BH₃⁷⁺ as an irregular cluster: a lower bound from the local energy of a combination of Slater functions

An electron moves around these fixed nuclei, with positions (x, y, z) in bohr:
  1: charge 5 at (−0.01, 0.01, 0)
  2: charge 1 at (−0.12, −0.67, −0.24)
  3: charge 1 at (0.77, −0.35, −0.27)
  4: charge 1 at (0.39, −0.56, 0.35)
E is the ground-state energy. In atomic units, without the constant repulsion between the nuclei, H = −∇²/2 + V, where V is the sum over the nuclei of −(charge)/(distance from the nucleus). Write Δ for ∇².
A variational calculation with many Gaussians gives E ≈ −16.312 (computed). The task is to prove a lower bound without a basis set.

Terms that are alike share a coefficient, and are written as sums:
  Σ is over all the nuclei
  Σ_A is over nucleus 1
  Σ_K is over the pair (1, 2), 0.73 apart
  Σ_L is over the pair (3, 4), 0.76 apart
  Σ_M is over the pair (1, 4), 0.78 apart
  Σ_O is over the pair (1, 3), 0.90 apart
  Σ_P is over the pair (2, 3), 0.95 apart
  Σ_U is over the triple (1, 3, 4)
Inside a sum, a, b and d are the electron's distances from the first, second and third nucleus. So |∇a| = 1 and Δa = 2/a, and c = ∇a·∇b is the cosine of the angle between the directions to the two nuclei. Also r² = x² + y² + z².

For a positive function P, which may have cusps but no kink across a surface, the local energy of φ = P is
  W = Hφ/φ = V − ΔP/(2P).
For any state ψ, integration by parts gives ⟨ψ|H − W|ψ⟩ = ∫|∇ψ − ψ∇φ/φ|²/2 ≥ 0, so E ≥ inf W (Barta's inequality). If P is a linear combination of fixed functions, W ≥ a given bound is one linear constraint on the coefficients for each point, so the best bound comes from linear programs, and needs no integrals. Only a few constraints are active. Adding a multiple of f to P changes W at the rate ((V − W)f − Δf/2)/P. The sum of these rates, weighted by the active constraints' Lagrange multipliers, is the rate at which the best bound starts to change, so it gives the coefficient's sign. The exception is an f that outgrows P far away, as a negative coefficient would then make P negative. Limits are for ε → 0⁺. Where W diverges, the constraint is that its leading coefficient is not negative, and the rates are those of that coefficient. The rates use the printed coefficients. Multipliers and optimized values are only computed. The multipliers add up to 1, apart from those where W diverges, and negligible ones are left out. “Proved” means that P > 0 and W ≥ the bound were verified for all configurations by interval arithmetic on boxes, with 1/r as a coordinate far away, and with each pole bounded through its coefficient. Proved bounds are rounded down, and the gaps and their percentages come from the bounds and E as printed.

Far away, W tends to −k²/2 if P falls off as exp(−kr), so the bound can only approach E if k ≤ √(−2E) ≈ 5.71. Start with equal orbitals on all the nuclei, P = Σ(exp(−4.9a)). At a nucleus, W has a pole with coefficient 4.9/P minus the charge. For one nucleus of each kind:
  nucleus 1: P ≈ 1.062, coefficient −0.386
  nucleus 2: P ≈ 1.059, coefficient 3.627
  nucleus 3: P ≈ 1.046, coefficient 3.685
  nucleus 4: P ≈ 1.068, coefficient 3.588
A negative pole leaves W unbounded below, so this gives no bound.

Each new term comes from a scan of simple ones, with exponents and constants sized from the variational calculation. Every candidate in turn is added, with all the coefficients roughly optimized, and is set aside if that fails or makes them very large. One of the rest is picked by how close its bound comes to the computed E, with a penalty for a long formula. The other candidates shown are sampled afterwards, favouring those that gain, but leaving out any that beat it or nearly tie. Pairs of the candidates shown are tried too, though some may be skipped. A pair is kept only if it looks clearly better than those tried that include the term picked and have no tiny coefficient. The search also tries dropping a term that it added earlier. These tries are reported only when they are adopted.

Round 1. About 220 candidates are tried for a term βf, including these:
  f = Σ_A(exp(−4.9a)/(1 + a)), Δf = Σ_A((−9.8/(a(1 + a)) + 24.01/(1 + a) − 2/(a(1 + a)²) + 9.8/(1 + a)² + 2/(1 + a)³) exp(−4.9a)).
  f = Σ_O((b − a) exp(−4.9b)), Δf = Σ_O((−2/a + 2/b − 9.8(b − a)/b + 9.8(c − 1) + 24.01(b − a)) exp(−4.9b)).
  f = Σ_K((a − b) exp(−4.9a)), Δf = Σ_K((2/a − 9.8(a − b)/a − 2/b + 9.8(c − 1) + 24.01(a − b)) exp(−4.9a)).
  f = Σ_O((a − b)² exp(−2.45a − 2.45b)), Δf = Σ_O((4(a − b)/a − 4.9(a − b)²/a − 4(a − b)/b − 4.9(a − b)²/b + 4(1 − c) + 12.005(1 + c)(a − b)²) exp(−2.45a − 2.45b)).
  f = Σ_M((a − b)² exp(−2.45a − 2.45b)), Δf = Σ_M((4(a − b)/a − 4.9(a − b)²/a − 4(a − b)/b − 4.9(a − b)²/b + 4(1 − c) + 12.005(1 + c)(a − b)²) exp(−2.45a − 2.45b)).
With all the coefficients optimized again:
  f | best β | bound
  Σ_A(exp(−4.9a)/(1 + a)) | 5.8 | −20.0
  Σ_O((b − a) exp(−4.9b)) | −9.7 | −59.8
  Σ_K((a − b) exp(−4.9a)) | −0.44 | −22.8
  Σ_O((a − b)² exp(−2.45a − 2.45b)) | no bound
  Σ_M((a − b)² exp(−2.45a − 2.45b)) | 280 | −481.9
Keep Σ_A(exp(−4.9a)/(1 + a)), so that P = Σ(exp(−4.9a)) + β Σ_A(exp(−4.9a)/(1 + a)).
With β = 6, E ≥ −20 is proved, which leaves a gap of 3.7 to the computed E.
At the optimum, the active constraint is:
  (1) (0.17, −0.32, −0.02), 0.38 from nucleus 1: multiplier 1

Round 2. About 220 candidates are tried for a term γf, including these:
  f = Σ_M(exp(−3.92a − 0.98b)), Δf = Σ_M((−7.84/a − 1.96/b + 0.9604(17 + 8c)) exp(−3.92a − 0.98b)).
  f = Σ_K(exp(−4.9a − 2.45b)), Δf = Σ_K((−9.8/a − 4.9/b + 6.0025(5 + 4c)) exp(−4.9a − 2.45b)).
  f = Σ_K(exp(−4.9b)/(0.3 + a)), Δf = Σ_K((−9.8/(b(0.3 + a)) + 24.01/(0.3 + a) − 2/(a(0.3 + a)²) + 9.8c/(0.3 + a)² + 2/(0.3 + a)³) exp(−4.9b)).
  f = Σ_O(exp(−3.92a − 0.98b)), Δf = Σ_O((−7.84/a − 1.96/b + 0.9604(17 + 8c)) exp(−3.92a − 0.98b)).
With all the coefficients optimized again:
  f | rate at (1) | best γ | bound
  Σ_M(exp(−3.92a − 0.98b)) | 1.0 | 15 | −17.7
  Σ_K(exp(−4.9a − 2.45b)) | 0.36 | 2.9 | −19.6
  Σ_K(exp(−4.9b)/(0.3 + a)) | 0.37 | 0.59 | −19.9
  Σ_O(exp(−3.92a − 0.98b)) | 0.77 | 18 | −17.9
Keep Σ_M(exp(−3.92a − 0.98b)), so that P = Σ(exp(−4.9a)) + β Σ_A(exp(−4.9a)/(1 + a)) + γ Σ_M(exp(−3.92a − 0.98b)).
With γ = 20 and β = 17, E ≥ −17.72 is proved, which leaves a gap of 1.4.
At the optimum, the active constraints are:
  (1) (−0.09, 0.03, −0.16), 0.18 from nucleus 1: multiplier 0.54
  (2) (−0.09, −0.32, −0.23), 0.35 from nucleus 2: multiplier 0.46

Round 3. About 220 candidates are tried for a term δf, including these:
  f = Σ_K(exp(−3.92a − 0.98b)), Δf = Σ_K((−7.84/a − 1.96/b + 0.9604(17 + 8c)) exp(−3.92a − 0.98b)).
  f = Σ_K((a² − b²) exp(−15a)), Δf = Σ_K((−90a + 30b²/a + 225a² − 225b² + 60bc) exp(−15a)).
  f = Σ_L(exp(−2.45a − 2.45b)), Δf = Σ_L((−4.9/a − 4.9/b + 12.005(1 + c)) exp(−2.45a − 2.45b)).
  f = Σ_O((a + b) exp(−2.45a − 2.45b)), Δf = Σ_O((2/a − 4.9(a + b)/a + 2/b − 4.9(a + b)/b − 9.8(1 + c) + 12.005(1 + c)(a + b)) exp(−2.45a − 2.45b)). It outgrows P far away, so δ ≥ 0.
  f = Σ_P((b − a) exp(−4.9b)), Δf = Σ_P((−2/a + 2/b − 9.8(b − a)/b + 9.8(c − 1) + 24.01(b − a)) exp(−4.9b)).
  f = Σ_P(exp(−4.9a)/(1 + b)), Δf = Σ_P((−9.8/(a(1 + b)) + 24.01/(1 + b) − 2/(b(1 + b)²) + 9.8c/(1 + b)² + 2/(1 + b)³) exp(−4.9a)).
With all the coefficients optimized again:
  f | rates at (1), (2) | weighted sum | best δ | bound
  Σ_K(exp(−3.92a − 0.98b)) | 0.033, 0.28 | 0.15 | 5.9 | −17.29
  Σ_K((a² − b²) exp(−15a)) | 0.16, 0.0099 | 0.091 | 0.58 | −17.63
  Σ_L(exp(−2.45a − 2.45b)) | −0.018, −0.015 | −0.017 | −0.91 | −17.67
  Σ_O((a + b) exp(−2.45a − 2.45b)) | −0.038, 0.055 | 0.0048 | no gain (meaning under about 1% of what is left to gain)
  Σ_P((b − a) exp(−4.9b)) | −0.0014, 0.014 | 0.0057 | no gain
  Σ_P(exp(−4.9a)/(1 + b)) | −0.030, 0.066 | 0.014 | no gain
Keep Σ_K(exp(−3.92a − 0.98b)), so that P = Σ(exp(−4.9a)) + β Σ_A(exp(−4.9a)/(1 + a)) + γ Σ_M(exp(−3.92a − 0.98b)) + δ Σ_K(exp(−3.92a − 0.98b)).
With δ = 6, γ = 10 and β = 17, E ≥ −17.31 is proved, which leaves a gap of 1.0.
At the optimum, the active constraints are:
  (1) (0.05, 0.16, −0.14), 0.21 from nucleus 1: multiplier 0.74
  (2) (0.41, −0.17, −0.21), 0.41 from nucleus 3: multiplier 0.26

Round 4. So far k = 4.9. Try other values in P = Σ(exp(−ka)) + β Σ_A(exp(−ka)/(1 + a)) + γ Σ_M(exp(−0.8ka − 0.2kb)) + δ Σ_K(exp(−0.8ka − 0.2kb)), optimizing the coefficients for each:
  k = 4.1: −17.62
  k = 4.5: −17.08
  k = 4.9: −17.29
  k = 5.3: −17.90
  k = 5.7: −18.60
Keep k = 4.5, so that P = Σ(exp(−4.5a)) + β Σ_A(exp(−4.5a)/(1 + a)) + γ Σ_M(exp(−3.6a − 0.9b)) + δ Σ_K(exp(−3.6a − 0.9b)).
With δ = 8, γ = 10 and β = 40, E ≥ −17.1 is proved, which leaves a gap of 0.79.
At the optimum, the active constraints are:
  (1) (0.11, −0.03, −0.12), 0.17 from nucleus 1: multiplier 0.8
  (2) (0.48, −0.26, −0.18), 0.32 from nucleus 3: multiplier 0.2

Round 5. About 220 candidates are tried for a term ηf, including these:
  f = Σ_M(exp(−2.25a − 4.5b)), Δf = Σ_M((−4.5/a − 9/b + 5.0625(5 + 4c)) exp(−2.25a − 4.5b)).
  f = Σ_O(exp(−4.5a − 2.25b)), Δf = Σ_O((−9/a − 4.5/b + 5.0625(5 + 4c)) exp(−4.5a − 2.25b)).
  f = Σ_O(b² exp(−4.5a)), Δf = Σ_O((6 − 9b²/a + 20.25b² − 18bc) exp(−4.5a)). It outgrows P far away, so η ≥ 0.
  f = Σ_P(exp(−2.25a − 2.25b)), Δf = Σ_P((−4.5/a − 4.5/b + 10.125(1 + c)) exp(−2.25a − 2.25b)).
  f = Σ_U((a + b + d) exp(−1.5a − 1.5b − 1.5d)). It outgrows P far away, so η ≥ 0.
  f = Σ_L(a² exp(−4.5b)), Δf = Σ_L((6 − 9a²/b + 20.25a² − 18ac) exp(−4.5b)). It outgrows P far away, so η ≥ 0.
With all the coefficients optimized again:
  f | rates at (1), (2) | weighted sum | best η | bound
  Σ_M(exp(−2.25a − 4.5b)) | −0.010, −0.0038 | −0.0088 | −2.4 | −17.06
  Σ_O(exp(−4.5a − 2.25b)) | 0.036, 0.15 | 0.059 | 11 | −16.82
  Σ_O(b² exp(−4.5a)) | −0.19, −0.12 | −0.18 | no gain
  Σ_P(exp(−2.25a − 2.25b)) | −0.028, 0.29 | 0.036 | 2.7 | −17.05
  Σ_U((a + b + d) exp(−1.5a − 1.5b − 1.5d)) | −0.055, 0.35 | 0.026 | no gain
  Σ_L(a² exp(−4.5b)) | −0.017, −0.069 | −0.027 | no gain
Keep Σ_O(exp(−4.5a − 2.25b)), so that P = Σ(exp(−4.5a)) + β Σ_A(exp(−4.5a)/(1 + a)) + γ Σ_M(exp(−3.6a − 0.9b)) + δ Σ_K(exp(−3.6a − 0.9b)) + η Σ_O(exp(−4.5a − 2.25b)).
With η = 10, δ = 13, γ = 12 and β = 65, E ≥ −16.83 is proved, which leaves a gap of 0.52.

So far, P = Σ(exp(−4.5a)) + 65 Σ_A(exp(−4.5a)/(1 + a)) + 12 Σ_M(exp(−3.6a − 0.9b)) + 13 Σ_K(exp(−3.6a − 0.9b)) + 10 Σ_O(exp(−4.5a − 2.25b))
gives E ≥ −16.83. The gap is 3.2% of the binding energy, −E.

The search went further. Those steps are left out, as each gained little or was not proved, but they did lead to a better bound. The best one proved is E ≥ −16.75, which leaves a gap of 0.44, and comes from
  P = Σ(exp(−4.5a)) + 74.5 Σ_A(exp(−4.5a)/(1 + a)) + 16 Σ_M(exp(−3.6a − 0.9b)) + 17 Σ_K(exp(−3.6a − 0.9b)) + 12 Σ_O(exp(−4.5a − 2.25b)) + 13 exp(−10√(0.05 + r²)).